Ranking 4 shapes of H₆⁵⁺

Shape I: Sites 1–6 are fixed at (0,1,1), (1,0,1), (1,1,0), (2,2,0), (2,3,1) and (3,2,1), in units of 1.8/√2.
Shape II: Sites 1–6 are fixed at (0,1,0), (1,1,1), (2,0,1), (2,1,2), (3,1,1) and (4,2,1), in units of 1.8/√2.
Shape III: Sites 1–6 are fixed at (0,1,0), (1,0,0), (1,1,1), (1,2,0), (2,1,0) and (3,1,1), in units of 1.8/√2.
Shape IV: Sites 1–6 are fixed at (0,0,1), (0,1,2), (0,2,1), (1,0,0), (1,0,2) and (2,1,2), in units of 1.8/√2.
Each site holds a proton. An electron in ℝ³ has H = −½Δ − Σ Zᵢ/rᵢ in atomic units, Zᵢ being the 6 charges and rᵢ its distances to them. How do I, II, III and IV rank by the ground energy E, and by E + U with the nuclear repulsion U?

Bounds are rounded outwards (lower ones down, upper ones up). Differences and the percentage come from the printed bounds.

First, each one's point group, its repulsion, and the upper bound from an atomic orbital exp(−Zᵢrᵢ) on the best site:
I (C₂v): U = 7/1.8 + 4/√9.72 + 2/3.6 + 2/√16.2 is in [6.2243, 6.2244]. Site 3 feels the potential 3/1.8 + 2/3.12 ≈ 2.31, and gives E ≤ −2.67.
II (C₂): U = 7/1.8 + 1/√6.48 + 2/√9.72 + 2/3.6 + 2/√16.2 + 1/5.4 is in [6.1608, 6.1609]. Site 2 feels the potential 3/1.8 + 1/2.55 + 1/4.02 ≈ 2.31, and gives E ≤ −2.67.
III (Cs): U = 9/1.8 + 3/√6.48 + 2/√9.72 + 1/√16.2 is in [7.0684, 7.0685]. Site 3 feels the potential 4/1.8 + 1/2.55 ≈ 2.61, and gives E ≤ −2.93.
IV (C₃): U = 6/1.8 + 3/√6.48 + 6/√9.72 is in [6.4363, 6.4364]. Site 1 feels the potential 3/1.8 + 1/2.55 + 1/3.12 ≈ 2.38, and gives E ≤ −2.74.

By Lieb's monotonicity theorem, E can't fall if none of the 15 distances shrinks.
E(III) ≤ E(II): sending III's sites 1–6 to II's 2, 1, 3, 4, 5, 6 stretches R₂₃ from 1.8 to 3.12, R₂₄ from 2.55 to 3.6, R₂₅ from 1.8 to 4.02, R₂₆ from 3.12 to 5.4 and R₃₆ from 2.55 to 3.6.

Write E = −k²/2. Relative to −½Δ + k²/2, each k/rᵢ has the eigenvalue 1/n on the nth shell of Sturmians (hydrogen orbitals with exponent k) about its site. Raising these to 1/(N+1) past shell N can only strengthen the attraction, and dropping them only weaken it, so finite matrices enclose E (Birman–Schwinger). The table has these enclosures, and how many of the 6 pairs they order.
N | I | II | III | IV | by E | by E+U | time
2 | [−3.84, −1.91] | [−3.88, −2.01] | [−3.97, −2.30] | [−3.86, −2.03] | 0 | 0 | 70 ms
4 | [−3.08, −2.75] | [−3.19, −2.79] | [−3.48, −3.28] | [−3.23, −3.01] | 3 | 3 | 80 ms
6 | [−3.013, −2.959] | [−3.118, −3.050] | [−3.443, −3.411] | [−3.191, −3.156] | 6 | 5 | 0.2 s
8 | [−3.004, −2.984] | [−3.108, −3.086] | [−3.437, −3.423] | [−3.184, −3.168] | 6 | 6 | 0.7 s
10 | [−3.0001, −2.9902] | [−3.105, −3.093] | [−3.4341, −3.4273] | [−3.1808, −3.1727] | 6 | 6 | 2.5 s

With the best bounds above, the differences in E are IV − III in [0.246, 0.262], II − IV in [0.067, 0.088] and I − II in [0.092, 0.115]. So III < IV < II < I. The widest enclosure is 2.8% of the least difference between III and I, 0.4272. Despite a smaller U, II binds the electron better than I. The differences in E + U are I − II in [0.156, 0.179], IV − I in [0.021, 0.040] and III − IV in [0.370, 0.386]. So II < I < IV < III.